Barta bounds for the 2pπ level of LiH³⁺ at R = 1.5

An electron in ℝ³ has H = −½Δ − 3/r_A − 1/r_B in atomic units, with A and B fixed 1.5 apart. With ξ = (r_A+r_B)/1.5 and η = (r_B−r_A)/1.5, 2pπ is ρe^(iφ)f(ξ)g(η), in cylindrical ρ and φ, where f has no node and g has no node. We enclose its energy E without any integral.

Bounds are rounded outwards (lower ones down, upper ones up). Gaps come from the printed bounds.

The atomic ψ = ρe^(iφ)exp(−(3/2)r_A) has Hψ/ψ = −9/8 − 1/r_B, which has no floor. With both cusps, ρe^(iφ)exp(−(3/2)r_A − (1/2)r_B) has Hψ/ψ = −5/4 − (3/4)cos θ, where AB subtends θ at the electron, so −2 ≤ E ≤ −1/2.

For E = −(8/9)p², 2r_Ar_B(H−E) acts on fg as the sum of
X = −(ξ²−1)∂² − 4ξ∂ + p²(ξ²−1) − 6ξ and Y = −(1−η²)∂² + 4η∂ + p²(1−η²) − 3η.
X's lowest eigenvalue α and Y's lowest β grow with p and cancel at 2pπ, so α + β ≥ 0 at some p proves E ≥ −(8/9)p². By Barta's inequality they lie within the ranges of Xf/f and Yg/g for positive trial functions.

From below, take p = 1.38, t = (ξ−1)/(ξ+1) in [0,1), and f = (ξ+1)^(0.18) e^(−1.38ξ)h(t). Then Xf/f has the term (2.76×2.18 − 6)ξ ≥ 0.0168, and the rest is −0.8568 − 0.2124t − [t(1−t)²h″ + (2 − 7.16t − 0.36t²)h′]/h. Put h = exp(∫v dt) with v = 0.03. That makes the rest
−0.9168 + 0.0015t + 0.0126t² − 0.0009t³,
which runs from −0.9168 at t = 0 to −0.9036 at 1. Adding the ξ term's 0.0168, α ≥ −0.900.
Put g = exp(∫v dη) with v = 0.78 + 0.27η. Then Yg/g = 1.9044 − 3η − 1.9044η² − (1−η²)(0.8784 + 0.4212η + 0.0729η²) + 4η(0.78 + 0.27η)
= 1.026 − 0.3012η − 0.0189η² + 0.4212η³ + 0.0729η⁴,
whose turning and end values are 0.9600 at η = −1, 1.1238 at −0.50, 0.9275 at 0.48 and 1.2000 at 1. So β ≥ 0.927, α + β ≥ 0.027, and E ≥ −(8/9)(1.38)² ≥ −1.693. Here and below, coefficients are shown rounded, but each step and value uses the exact ones.

From above, take p = 1.363, and f = (ξ+1)^(0.2) e^(−1.363ξ)h(t). Then Xf/f has the term (2.726×2.2 − 6)ξ ≤ −0.0028, and the rest is −0.9452 − 0.24t − [t(1−t)²h″ + (2 − 7.052t − 0.4t²)h′]/h. Put h = exp(∫v dt) with v = 0.03. That makes the rest
−1.0052 − 0.0293t + 0.0138t² − 0.0009t³,
which runs from −1.0052 at t = 0 to −1.0216 at 1. Adding the ξ term's −0.0028, α ≤ −1.008.
Put g = exp(∫v dη) with v = 0.84 + 0.16η. Then Yg/g = 1.8578 − 3η − 1.8578η² − (1−η²)(0.8656 + 0.2688η + 0.0256η²) + 4η(0.84 + 0.16η)
= 0.9922 + 0.0912η − 0.3778η² + 0.2688η³ + 0.0256η⁴,
whose turning and end values are 0.2800 at η = −1, 0.9983 at 0.14, 0.9692 at 0.71 and 1.0000 at 1. So β ≤ 1.000, α + β ≤ −0.008, and E ≤ −(8/9)(1.363)² ≤ −1.651.

At p = 1.38, α's floor −0.900 becomes −1.06 without the coefficient 0.03. At p = 1.38, β's floor 0.927 becomes −1.92 without the coefficient 0.78 and −0.12 without the coefficient 0.27. Without (ξ+1)^(0.18), Xf/f would fall like −0.48ξ and give no bound.

Tuning p and the polynomials in the two exponents, of the listed degrees in t and η, gives these bounds on E. It starts from a fit to the finite-difference results below. The slack is how far the floors lie under α and β at the true p.
degrees | lower | upper | gap/(−E) | slack under α, β | time
0, 0 | −3.56 | −1.08 | 149% | 0.2, 4 | 4 ms
0, 1 | −2.01 | −1.60 | 25% | 0.2, 1 | 30 ms
1, 2 | −1.681 | −1.655 | 1.6% | 0.0002, 0.06 | 70 ms
1, 3 | −1.6660 | −1.6634 | 0.16% | 0.0002, 0.005 | 70 ms
2, 4 | −1.66467 | −1.66450 | 0.010% | <10⁻⁶, 0.0002 | 80 ms
3, 6 | −1.6646247 | −1.6646181 | 0.00040% | <10⁻⁶, 1×10⁻⁵ | 0.1 s
4, 8 | −1.66462157 | −1.66462133 | 1.4×10⁻⁵% | <10⁻⁶, <10⁻⁶ | 0.1 s

Finite differences, uncertified, give E ≈ −1.66462 and α = −β ≈ −0.9742. At degree 2, the best Yg/g touches its floor at −1.00 (weight 0.12) and 0.48 (weight 0.88), the weights being the Lagrange multipliers of the search for the highest floor. As a distribution these have ⟨η⟩ = 0.30 and ⟨η²⟩ = 0.32, against the true 0.31 and 0.27.